Moment hierarchy for the spin-1/2 XY model on a five-coordinated tetragonal net, J = (1, 1, 1)

Spins 1/2 with Pauli matrices X, Y, Z sit on an infinite five-coordinated tetragonal net. Its 3D cell has eight sites (A1 to A8), and A5(0,−1,0) is A5 shifted by (0,−1,0) cells. Each cell's 20 bonds form three symmetry classes:
class 1, J₁ = 1: A1–A8, A2–A3, A4–A5, A6–A7 (making dimers)
class 2, J₂ = 1: A1–A2, A1–A6, A2–A4, A3–A5(0,−1,0), A3–A8(−1,0,0), A4–A6(0,0,−1), A5–A7(−1,0,0), A7–A8(0,1,1) (making chains)
class 3, J₃ = 1: A1–A1(0,0,1), A2–A2(0,0,1), A3–A3(0,0,1), A4–A4(0,0,1), A5–A5(0,0,1), A6–A6(0,0,1), A7–A7(0,0,1), A8–A8(0,0,1) (making chains)
H = Σ J (XᵢXⱼ + YᵢYⱼ) counts each bond once. Bound the ground-state energy per site, e.

Bounds and proved ranges are rounded outwards (lower ends down, upper ends up). Gaps and percentages come from the printed numbers.

Let t₁, t₂, t₃ be the means of ⟨XX + YY⟩ over each class. Then e = 0.5 t₁ + t₂ + t₃. Averaged over spin rotations about z, a bond has ⟨XX⟩ = ⟨YY⟩ = t/2. Squares give a first bound. Products are symmetrized, so that anticommuting strings cancel, and a string outside H is bounded by ±1.
Call A1 site 0 and A8, A2, A6, A1(0,0,1), A1(0,0,−1) sites 1 to 5, with T₁ = X₀X₁+Y₀Y₁, T₂ = X₀X₂+X₀X₃+Y₀Y₂+Y₀Y₃ and T₃ = X₀X₄+X₀X₅+Y₀Y₄+Y₀Y₅. For V = 7.7 + T₁ + T₂ + T₃,
  0 ≤ V² = 59.29 + 15.4 T₁ + 15.4 T₂ + 15.4 T₃ + T₁² + 2T₁T₂ + 2T₁T₃ + T₂² + 2T₂T₃ + T₃².
On average T₁ = t₁, T₂ = 2t₂, T₃ = 2t₃, T₁² ≤ 4, T₁T₂ ≤ 4, T₁T₃ ≤ 4, T₂² ≤ 12, T₂T₃ ≤ 8 and T₃² ≤ 12, so 15.4 t₁ + 30.8 t₂ + 30.8 t₃ ≥ −119.29.
Multiplying by 0.03247 gives e ≥ −3.87335 + R, with the remainder R = −0.00004 t₁ − 0.00008 t₂ − 0.00008 t₃ (rounded away from zero). Since t₁ ≤ 2, t₂ ≤ 2 and t₃ ≤ 2, R ≥ −0.0004. So e ≥ −3.8738.

Any state bounds e from above. These repeat a unit along the given cell vectors, perhaps with commuting or disjoint gates on top, so that interval arithmetic can evaluate them on the infinite lattice.
optimized unit | repeated by | e ≤
16 unentangled spins | (1,0,0) (0,1,0) (0,0,2) | −2.0134
16 spins with 40 commuting gates exp(−iθSᶻSᶻ), one a bond, in local axes | (1,0,0) (0,1,0) (0,0,2) | −2.2245
one 16-site cluster | (1,0,0) (0,1,0) (0,0,2) | −2.1697
one 16-site cluster joined by four 4-site gates | (1,0,0) (0,1,0) (0,0,2) | −2.2212

The matrix ⟨P†Q⟩ over any list of operators is positive semidefinite in every state. A ground state averaged over symmetries keeps its energy, so entries can be equated under translations and 16 point operations, and many vanish or coincide by spin symmetries and time reversal. Optimizing over the remaining entries, or moments, is a semidefinite program, whose dual certificate is verified in interval arithmetic. The list is centred on A1, with 1 included, and reach is the sum of an operator's sites' distances from the centre, in bonds. For example, with A1, A8, A2, A1(0,0,1) as sites 0 to 3, the matrix's real part includes
P \ Q | X₀ | X₁ | X₂ | iZ₀Y₂ | iZ₀Y₃
X₀ | 1 | (1/2)t₁ | (1/2)t₂ | (1/2)t₂ | (1/2)t₃
X₁ | (1/2)t₁ | 1 | ⟨X₁X₂⟩ | 0 | 0
X₂ | (1/2)t₂ | ⟨X₁X₂⟩ | 1 | −⟨Z₀Z₂⟩ | 0
iZ₀Y₂ | (1/2)t₂ | 0 | −⟨Z₀Z₂⟩ | 1 | ⟨Y₂Y₃⟩
iZ₀Y₃ | (1/2)t₃ | 0 | 0 | ⟨Y₂Y₃⟩ | 1

rung | operators added (how many) | moments | e ≥ | relative gap to −2.2245 | uncertified t₁, t₂, t₃ | seconds
1 | X, Y, Z to reach 1 (18); H's own bond strings to reach 1 (10) | 18 | −3.5356 | 59% | −1.41, −1.41, −1.41 | <0.1
2 | X, Y, Z to reach 2 (60); H's own bond strings to reach 4 (56) | 234 | −3.1636 | 42% | −1.40, −1.08, −1.38 | 0.1
3 | other Pauli strings on bonds to reach 1 (35) | 276 | −2.6347 | 18% | −1.16, −0.91, −1.15 | 0.1
4 | products of spins two steps apart to reach 2 (216) | 1293 | −2.5535 | 15% | −1.15, −0.85, −1.12 | 2
5 | three-spin products to reach 2 (270) | 1293 | −2.5240 | 13% | −1.15, −0.82, −1.12 | 2
6 | other Pauli strings on bonds to reach 4 (196); products of spins two steps apart to reach 3 (270); three-spin products to reach 3 (810) | 3222 | −2.4774 | 11% | −1.14, −0.79, −1.12 | 25
Three-spin products live on connected triples.

Starting from rung 5's −2.5240, each group of operators is either dropped or extended by one shell, and the extensions' gains were used to choose rung 6:
operators | e ≥ if dropped | next reach (how many) | moments | e ≥ if extended
X, Y, Z | −2.5240 | 3 (144) | 2707 | −2.5033
H's own bond strings | −2.5329 | 5 (144) | 2567 | −2.5164
other Pauli strings on bonds | −2.5278 | 3 (175) | 2641 | −2.5034
products of spins two steps apart | −2.5900 | 3 (270) | 1672 | −2.5111
three-spin products | −2.5535 | 3 (810) | 2634 | −2.4858
Dropping products of spins two steps apart costs most, 0.066 or 22% of that rung's gap. Of the extensions that were run, that of three-spin products gains most, 0.0382 or 13% of that rung's gap. Adding other Pauli strings on bonds gained 0.5289 at first, but only 0.0038 of that is lost by dropping them now.

Rung 6 raises the −3.8738 worked out above to −2.4774, with a separate certificate that isn't printed. So −2.4774 ≤ e ≤ −2.2245, which is 0.2111 to 0.4640 below the unentangled state's −2.0134. Minimizing and maximizing a mean under rung 5 and e ≤ −2.2245 bounds it too.
symmetry-averaged mean | rung 6, uncertified | best trial state | proved range
t₁ | −1.144 | −0.975 | −1.636 to −0.357
t₂ | −0.785 | −0.649 | −1.077 to −0.405
t₃ | −1.120 | −1.088 | −1.325 to −0.564
XX on A1–A2(0,0,1) (2 steps) | 0.298 | not run | −0.007 to 0.543
XX on A1–A4 (2 steps) | 0.040 | not run | −0.184 to 0.269
XX on A1–A2(0,0,2) (3 steps) | −0.241 | not run | −0.811 to 0.657
XX on A1–A4(0,0,−1) (3 steps) | −0.123 | not run | not run
XX on A1–A3(0,0,2) (4 steps) | 0.272 | not run | not run

At other values of J₃, rung 5 and a state with commuting gates, its repeating unit and angles chosen afresh for each row, give these bounds, beside the rung's uncertified means:
J₃ | e ≥ | e ≤ | relative gap | t₁ | t₂ | t₃ | XX on A1–A2(0,0,1)
0.25 | −1.8015 | −1.5672 | 15% | −1.31 | −1.00 | −0.59 | 0.08
0.5 | −2.0013 | −1.6994 | 18% | −1.26 | −0.90 | −0.93 | 0.23
0.75 | −2.2512 | −1.9565 | 15% | −1.21 | −0.86 | −1.05 | 0.28
1.25 | −2.8103 | −2.4999 | 12% | −1.11 | −0.80 | −1.17 | 0.32
1.5 | −3.1054 | −2.7804 | 12% | −1.07 | −0.78 | −1.19 | 0.32
2 | −3.7124 | −3.3521 | 11% | −1.01 | −0.75 | −1.23 | 0.33